Is there a complete gap above band 4 of a simple cubic lattice with space group P2₁3?

An atom in the infinite continuum has H = −∇² + V with

V = −0.5 [sin(x + y) + sin(x − y) + cyclic] + 2 sin x sin y sin z.

Lengths are in units of a/2π and energies of (2πħ/a)²/2m, for a cube of side a. Reciprocal vectors G = (h, j, l) have integer entries, and |G|² = h² + j² + l². Bound Δ = min E₅(k) − max E₄(k), over the whole Brillouin zone of the primitive cell. “+ cyclic” adds the two images, under x → y → z → x, of all the terms before it in its sum.

Bounds are rounded outwards (lower ones down, upper ones up), and squared distances are rounded up. Percentages and bounds on Δ come from the printed numbers, unless marked “before rounding” or “by slope”.

Term by term V ≥ −(0.5×6 + 2×1) = −5, and subdividing the cell proves V ≥ v = −2.64. Treated as separate oscillators (uncertified), the wells give Δ ≈ 2.1.

well at (in units of π) | per primitive cell | V | curvatures κ | quanta √(2κ) | lowest level
(0.37, 1.63, 0.63) | 4 | −2.64 | 2.20, 2.20, 2.41 | 2.10, 2.10, 2.20 | 0.56

Symmetry and time reversal leave 1/24 of the zone, a polyhedron with corners Γ = (0, 0, 0), X = (1/2, 0, 0), M = (1/2, 1/2, 0), M′ = (1/2, 0, 1/2) and R = (1/2, 1/2, 1/2), where |k|² ≤ 3/4. Plane waves up to a cutoff give upper bounds. On the rest H(k) ≥ d(G) = (|G| − |k|max)² − 2.64. If every d exceeds 1, subtracting Σ V|G⟩⟨G|V/(d − 1) over them (Schur) gives a lower matrix, whose levels below 1 are lower bounds at every k. Where a coarse search puts the edges, the two matrices give:

G² up to | waves | least d | E₄ at (1/4, 0, 0) | E₅ at (1/4, 1/4, 1/4)
3 | 27 | (√4 − 0.866)² − 2.64 ≈ −1.4 | ≤ 0.379, no lower bound | ≤ 0.898, no lower bound
6 | 81 | (√8 − 0.866)² − 2.64 ≈ 1.2 | [−0.297, 0.243] | [0.291, 0.784]
10 | 147 | (√11 − 0.866)² − 2.64 ≈ 3.4 | [0.2217, 0.2288] | [0.7610, 0.7683]
16 | 257 | (√17 − 0.866)² − 2.64 ≈ 8.0 | [0.22676, 0.22695] | [0.76589, 0.76617]

With 257 waves, the symmetry points and corners show that Δ ≤ 0.822 − 0.214 = 0.608:

k | levels for V = 0 | lower bands, roughly | E₄ | E₅
Γ | 0, 1 (×6) | −0.49, 0.11, 0.11 | [0.106, 0.107] | [0.929, 0.930]
X | 1/4 (×2), 5/4 (×8) | −0.30, −0.30, 0.22 | [0.214, 0.216] | [0.821, 0.822]
M | 1/2 (×4), 3/2 (×8) | −0.21, −0.21, 0.04 | [0.038, 0.039] | [0.931, 0.933]
R | 3/4 (×8) | −0.08, −0.08, −0.08 | [−0.081, −0.080] | [0.821, 0.823]

In between, use that H(k) − |k|² is affine in k. Cut the domain into eight cells and freeze the four lowest states of each centre. Their top Ritz value is at least E₄ and convex in k, so the corners prove E₄ ≤ 0.390:

corners (worst 6 cells) | top Ritz value there
(1/4, 0, 1/4), X, M′, (1/4, 1/4, 1/4) | 0.261, 0.390, 0.160, 0.272
Γ, X, (1/4, 0, 1/4), (1/4, 1/4, 1/4) | 0.316, 0.383, 0.273, 0.307
(1/4, 1/4, 0), X, M, (1/4, 1/4, 1/4) | 0.261, 0.376, 0.155, 0.271
(1/4, 1/4, 1/4), X, M′, (1/2, 1/4, 1/4) | 0.259, 0.371, 0.161, 0.121
(1/4, 1/4, 1/4), X, M, (1/2, 1/4, 1/4) | 0.259, 0.366, 0.161, 0.123
Γ, X, (1/4, 1/4, 0), (1/4, 1/4, 1/4) | 0.319, 0.366, 0.269, 0.307

For E₅, cut the domain afresh, and in each cell add to the lower matrix a large multiple of the projector on the centre's four lowest states. That has rank four, so the least eigenvalue μ is still at most E₅. For any point c, μ − |k − c|² is concave in k, so its least value at the corners bounds the whole cell. With rounded entries this gives E₅ ≥ 0.653:

corners (worst 6 cells) | μ there | c | squared distance to c | least difference
(1/4, 0, 1/4), X, M′, (1/4, 1/4, 1/4) | 0.770, 0.702, 0.856, 0.704 | (0.38, 0.12, 0.12) | 0.049, 0.044, 0.174, 0.051 | 0.653
Γ, X, (1/4, 0, 1/4), (1/4, 1/4, 1/4) | 0.770, 0.707, 0.768, 0.712 | (0.31, 0.09, 0.09) | 0.113, 0.053, 0.038, 0.055 | 0.654
Γ, X, (1/4, 1/4, 0), (1/4, 1/4, 1/4) | 0.770, 0.712, 0.763, 0.712 | (0.31, 0.09, 0.09) | 0.113, 0.053, 0.038, 0.055 | 0.657
(1/4, 1/4, 0), X, M, (1/4, 1/4, 1/4) | 0.771, 0.718, 0.865, 0.704 | (0.37, 0.13, 0.13) | 0.046, 0.051, 0.171, 0.044 | 0.660
(1/4, 1/4, 1/4), (1/2, 1/4, 1/4), M, R | 0.718, 0.782, 0.834, 0.705 | (0.39, 0.39, 0.38) | 0.057, 0.049, 0.169, 0.039 | 0.661
(1/4, 1/4, 1/4), (1/2, 1/4, 1/4), M′, R | 0.718, 0.781, 0.833, 0.705 | (0.39, 0.38, 0.39) | 0.057, 0.049, 0.169, 0.039 | 0.661

Conversely, E₄ ≥ 0.2374 at (11/32, 0, 0) and E₅ ≤ 0.7554 at (11/32, 11/32, 11/32), both found by the bisection below, so Δ ≤ 0.5180. The slack is the distance to that, as a share of its size. Now bisect the worst cell repeatedly, each half keeping its parent's bound if that is better. Here the corner values and distances aren't rounded. For comparison, the last column uses only that √(E + 2.64) has slope at most 1 in k, with at least as many cells.

cells | max E₄ ≤ | min E₅ ≥ | Δ ≥ | slack | time | Δ ≥, by slope
2 + 2 | 0.687 | 0.379 | −0.308 | 159% | 0.3 s | −2.676
8 + 8 | 0.390 | 0.656 | 0.266 | 49% | 1.4 s | −1.482
40 + 40 | 0.283 | 0.719 | 0.436 | 16% | 7.7 s | −0.721
200 + 200 | 0.248 | 0.753 | 0.505 | 2.5% | 52 s | −0.170
800 + 200 | 0.2391 | 0.7539 | 0.5148 | 0.62% | 70 s | 0.117

So 0.5148 ≤ Δ ≤ 0.5180, and the gap is complete. Before rounding, the cutoff's uncertainty in the two levels behind the upper bound makes up 17% of this interval. Discarding the cells whose bounds rule them out puts the minimum within 0.26 of (11/32, 11/32, 11/32), up to symmetry. The symmetry points and corners alone overestimate Δ by at least 0.821 − 0.216 − 0.518 = 0.087. The oscillator estimate is about 4.1 times the gap.

The same proof at other depths gives:

V scaled by | max E₄ | min E₅ | Δ
0.25 | [1.064, 1.067] | [0.812, 0.814] | [−0.255, −0.250]
0.5 | [0.830, 0.836] | [0.847, 0.849] | [0.011, 0.019]
0.75 | [0.551, 0.561] | [0.831, 0.832] | [0.270, 0.281]
1 | [0.2374, 0.2391] | [0.7539, 0.7554] | [0.5148, 0.5180]

The gap opens between 0.25 and 0.5 times this depth.